Bounding H² instead of H: the Majorana–Hubbard model on a graph of six sites and seven bonds

The γᵢ are Hermitian, with γᵢγⱼ + γⱼγᵢ = 2δᵢⱼ, and act on 8 states, of both fermion parities. A string is a Hermitian product such as iγ₁γ₂, and squares to 1. Enclose the lowest eigenvalue E₀ of
  (a) H = −iγ₁γ₂ + iγ₂γ₃ + iγ₃γ₄ − iγ₃γ₅ + iγ₃γ₆ − iγ₄γ₆ − iγ₅γ₆ + γ₂γ₃γ₅γ₆
  (b) H = 2iγ₁γ₂ + 2iγ₂γ₃ − iγ₃γ₄ − iγ₃γ₅ − iγ₃γ₆ + iγ₄γ₆ + iγ₅γ₆ + 2γ₁γ₂γ₃γ₅

Bounds are rounded outwards (lower ones down, upper ones up). Percentages come from the rounded numbers as printed.

(a) A sum Σ aP of mutually anticommuting strings squares to Σ a², so it is at least −√(Σ a²). Splitting the terms into such groups,
  −iγ₁γ₂ + γ₂γ₃γ₅γ₆ ≥ −√(1 + 1) = −√2
  iγ₂γ₃ + iγ₃γ₄ − iγ₃γ₅ + iγ₃γ₆ ≥ −√(1 + 1 + 1 + 1) = −2
  −iγ₄γ₆ − iγ₅γ₆ ≥ −√(1 + 1) = −√2
and E₀ ≥ −2 − 2√2 ≥ −4.8285.

In H², only commuting pairs leave cross terms:
  2(−iγ₁γ₂)(iγ₃γ₄) = 2γ₁γ₂γ₃γ₄
  2(−iγ₁γ₂)(−iγ₃γ₅) = −2γ₁γ₂γ₃γ₅
  2(−iγ₁γ₂)(iγ₃γ₆) = 2γ₁γ₂γ₃γ₆
  2(−iγ₁γ₂)(−iγ₄γ₆) = −2γ₁γ₂γ₄γ₆
  2(−iγ₁γ₂)(−iγ₅γ₆) = −2γ₁γ₂γ₅γ₆
  2(iγ₂γ₃)(−iγ₄γ₆) = 2γ₂γ₃γ₄γ₆
  2(iγ₂γ₃)(−iγ₅γ₆) = 2γ₂γ₃γ₅γ₆
  2(iγ₂γ₃)(γ₂γ₃γ₅γ₆) = −2iγ₅γ₆
  2(iγ₃γ₄)(−iγ₅γ₆) = 2γ₃γ₄γ₅γ₆
  2(−iγ₃γ₅)(−iγ₄γ₆) = 2γ₃γ₄γ₅γ₆
  2(−iγ₃γ₅)(γ₂γ₃γ₅γ₆) = 2iγ₂γ₆
  2(iγ₃γ₆)(γ₂γ₃γ₅γ₆) = 2iγ₂γ₅
  2(−iγ₅γ₆)(γ₂γ₃γ₅γ₆) = 2iγ₂γ₃
So H² = 8 + 2γ₁γ₂γ₃γ₄ − 2γ₁γ₂γ₃γ₅ + 2γ₁γ₂γ₃γ₆ − 2γ₁γ₂γ₄γ₆ − 2γ₁γ₂γ₅γ₆ + 2iγ₂γ₅ + 2iγ₂γ₆ + 2γ₂γ₃γ₄γ₆ + 2γ₂γ₃γ₅γ₆ − 2iγ₅γ₆ + 4γ₃γ₄γ₅γ₆ + 2iγ₂γ₃. Shifting H cancels γ₂γ₃γ₅γ₆, iγ₅γ₆ and iγ₂γ₃: (H − 1)² = 9 + 2γ₁γ₂γ₃γ₄ − 2γ₁γ₂γ₃γ₅ + 2γ₁γ₂γ₃γ₆ − 2γ₁γ₂γ₄γ₆ − 2γ₁γ₂γ₅γ₆ + 2iγ₁γ₂ + 2iγ₂γ₅ + 2iγ₂γ₆ + 2γ₂γ₃γ₄γ₆ + 2iγ₄γ₆ − 2iγ₃γ₆ + 4γ₃γ₄γ₅γ₆ − 2iγ₃γ₄ + 2iγ₃γ₅.

Grouping again,
  −2iγ₃γ₄ + 2iγ₃γ₅ ≤ √(4 + 4) = 2√2
  2γ₁γ₂γ₃γ₄ + 2iγ₂γ₆ − 2iγ₃γ₆ + 2iγ₄γ₆ ≤ √(4 + 4 + 4 + 4) = 4
  2iγ₂γ₅ + 2γ₂γ₃γ₄γ₆ + 4γ₃γ₄γ₅γ₆ ≤ √(4 + 4 + 16) = 2√6
  2γ₁γ₂γ₃γ₆ − 2γ₁γ₂γ₄γ₆ − 2γ₁γ₂γ₅γ₆ ≤ √(4 + 4 + 4) = 2√3
  2iγ₁γ₂ − 2γ₁γ₂γ₃γ₅ ≤ 4 (term by term)
Thus (H − 1)² ≤ 17 + 2√2 + 2√3 + 2√6 and E₀ ≥ −4.3096.

For an upper bound, start from the state with iγ₁γ₂ = iγ₅γ₆ = 1, iγ₃γ₄ = −1. With c = cos θ and s = sin θ, U = exp(iθG/2) has U†PU = cP + i·sPG if P anticommutes with G. Apply U in turn for
  G = iγ₃γ₆, c₁ = 21/29, s₁ = 20/29
  G = iγ₄γ₆, c₂ = 15/17, s₂ = 8/17
Only products of the fixed strings have nonzero means in the starting state, so ⟨iγ₁γ₂⟩ = 1, ⟨iγ₂γ₃⟩ = ⟨γ₂γ₃γ₅γ₆⟩ = 0, ⟨iγ₃γ₄⟩ = −c₁c₂ = −315/493, ⟨iγ₃γ₅⟩ = ⟨iγ₄γ₆⟩ = s₁ = 20/29, ⟨iγ₃γ₆⟩ = −c₁s₂ = −168/493, ⟨iγ₅γ₆⟩ = c₁c₂ = 315/493. This gives ⟨H⟩ = −1 − 315/493 − 20/29 − 168/493 − 20/29 − 315/493 = −1971/493 ≤ −3.9979.

Hence −4.3096 ≤ E₀ ≤ −3.9979, a gap of 7.8% of the trial energy's depth below the spectrum's mean (at 0). Numerically (uncertified) E₀ ≈ −4.1510, so the lower bound has 51% of the slack.

(b) Grouping the terms,
  2iγ₁γ₂ + 2iγ₂γ₃ ≥ −√(4 + 4) = −2√2
  −iγ₃γ₄ − iγ₃γ₅ ≥ −√(1 + 1) = −√2
  2γ₁γ₂γ₃γ₅ − iγ₃γ₆ + iγ₅γ₆ ≥ −√(4 + 1 + 1) = −√6
  iγ₄γ₆ ≥ −1
and E₀ ≥ −1 − 3√2 − √6 ≥ −7.6922.

The cross terms are
  2(2iγ₁γ₂)(−iγ₃γ₄) = 4γ₁γ₂γ₃γ₄
  2(2iγ₁γ₂)(−iγ₃γ₅) = 4γ₁γ₂γ₃γ₅
  2(2iγ₁γ₂)(−iγ₃γ₆) = 4γ₁γ₂γ₃γ₆
  2(2iγ₁γ₂)(iγ₄γ₆) = −4γ₁γ₂γ₄γ₆
  2(2iγ₁γ₂)(iγ₅γ₆) = −4γ₁γ₂γ₅γ₆
  2(2iγ₁γ₂)(2γ₁γ₂γ₃γ₅) = −8iγ₃γ₅
  2(2iγ₂γ₃)(iγ₄γ₆) = −4γ₂γ₃γ₄γ₆
  2(2iγ₂γ₃)(iγ₅γ₆) = −4γ₂γ₃γ₅γ₆
  2(2iγ₂γ₃)(2γ₁γ₂γ₃γ₅) = −8iγ₁γ₅
  2(−iγ₃γ₄)(iγ₅γ₆) = 2γ₃γ₄γ₅γ₆
  2(−iγ₃γ₅)(iγ₄γ₆) = −2γ₃γ₄γ₅γ₆
  2(−iγ₃γ₅)(2γ₁γ₂γ₃γ₅) = 4iγ₁γ₂
  2(iγ₄γ₆)(2γ₁γ₂γ₃γ₅) = −4iγ₁γ₂γ₃γ₄γ₅γ₆
So H² = 17 + 4γ₁γ₂γ₃γ₄ + 4γ₁γ₂γ₃γ₅ + 4γ₁γ₂γ₃γ₆ − 4γ₁γ₂γ₄γ₆ − 4γ₁γ₂γ₅γ₆ − 8iγ₃γ₅ − 4γ₂γ₃γ₄γ₆ − 4γ₂γ₃γ₅γ₆ − 8iγ₁γ₅ + 4iγ₁γ₂ − 4iγ₁γ₂γ₃γ₄γ₅γ₆. Shifting H cancels iγ₃γ₅: (H − 4)² = 33 + 4γ₁γ₂γ₃γ₄ − 12γ₁γ₂γ₃γ₅ + 4γ₁γ₂γ₃γ₆ − 4γ₁γ₂γ₄γ₆ − 4γ₁γ₂γ₅γ₆ − 12iγ₁γ₂ − 4γ₂γ₃γ₄γ₆ − 4γ₂γ₃γ₅γ₆ − 8iγ₁γ₅ − 16iγ₂γ₃ − 8iγ₄γ₆ + 8iγ₃γ₆ + 8iγ₃γ₄ − 8iγ₅γ₆ − 4iγ₁γ₂γ₃γ₄γ₅γ₆.

Grouping again,
  −12iγ₁γ₂ − 16iγ₂γ₃ ≤ √(144 + 256) = 20
  8iγ₃γ₄ − 12γ₁γ₂γ₃γ₅ + 8iγ₃γ₆ ≤ √(64 + 144 + 64) = 4√17
  4γ₁γ₂γ₃γ₄ − 4γ₂γ₃γ₄γ₆ ≤ √(16 + 16) = 4√2
  −8iγ₁γ₅ + 4γ₁γ₂γ₃γ₆ − 4γ₁γ₂γ₄γ₆ − 8iγ₅γ₆ ≤ √(64 + 16 + 16 + 64) = 4√10
  −8iγ₄γ₆ − 4γ₁γ₂γ₅γ₆ − 4γ₂γ₃γ₅γ₆ ≤ √(64 + 16 + 16) = 4√6
  −4iγ₁γ₂γ₃γ₄γ₅γ₆ ≤ 4
Thus (H − 4)² ≤ 57 + 4√2 + 4√6 + 4√10 + 4√17 and E₀ ≥ −6.0796.

For an upper bound, start from the state with iγ₂γ₃ = iγ₁γ₅ = iγ₄γ₆ = −1. Apply U in turn for
  G = iγ₁γ₃, c₁ = 15/17, s₁ = 8/17
  G = iγ₄γ₅, c₂ = 15/17, s₂ = 8/17
  G = iγ₂γ₄, c₃ = 40/41, s₃ = 9/41
  G = iγ₃γ₄, c₄ = 40/41, s₄ = 9/41
Then ⟨iγ₁γ₂⟩ = −s₁c₃ − c₁s₂s₃ = −6520/11849, ⟨iγ₂γ₃⟩ = −c₁c₃c₄ + s₁s₂s₃c₄ = −384960/485809, ⟨iγ₃γ₄⟩ = s₁s₂c₃ + c₁s₃ = 4855/11849, ⟨iγ₃γ₅⟩ = −s₁c₂c₄ = −4800/11849, ⟨iγ₃γ₆⟩ = c₂c₃s₄ = 5400/28577, ⟨iγ₄γ₆⟩ = ⟨γ₁γ₂γ₃γ₅⟩ = −c₂c₃c₄ = −24000/28577, ⟨iγ₅γ₆⟩ = −s₂ = −8/17. This gives ⟨H⟩ = 2·(−6520/11849) + 2·(−384960/485809) − 4855/11849 + 4800/11849 − 5400/28577 − 24000/28577 − 8/17 + 2·(−24000/28577) ≤ −5.8690.

Hence −6.0796 ≤ E₀ ≤ −5.8690, a gap of 3.6% of the trial energy's depth below the spectrum's mean (at 0). Numerically E₀ ≈ −5.9125, so the lower bound has 79% of the slack.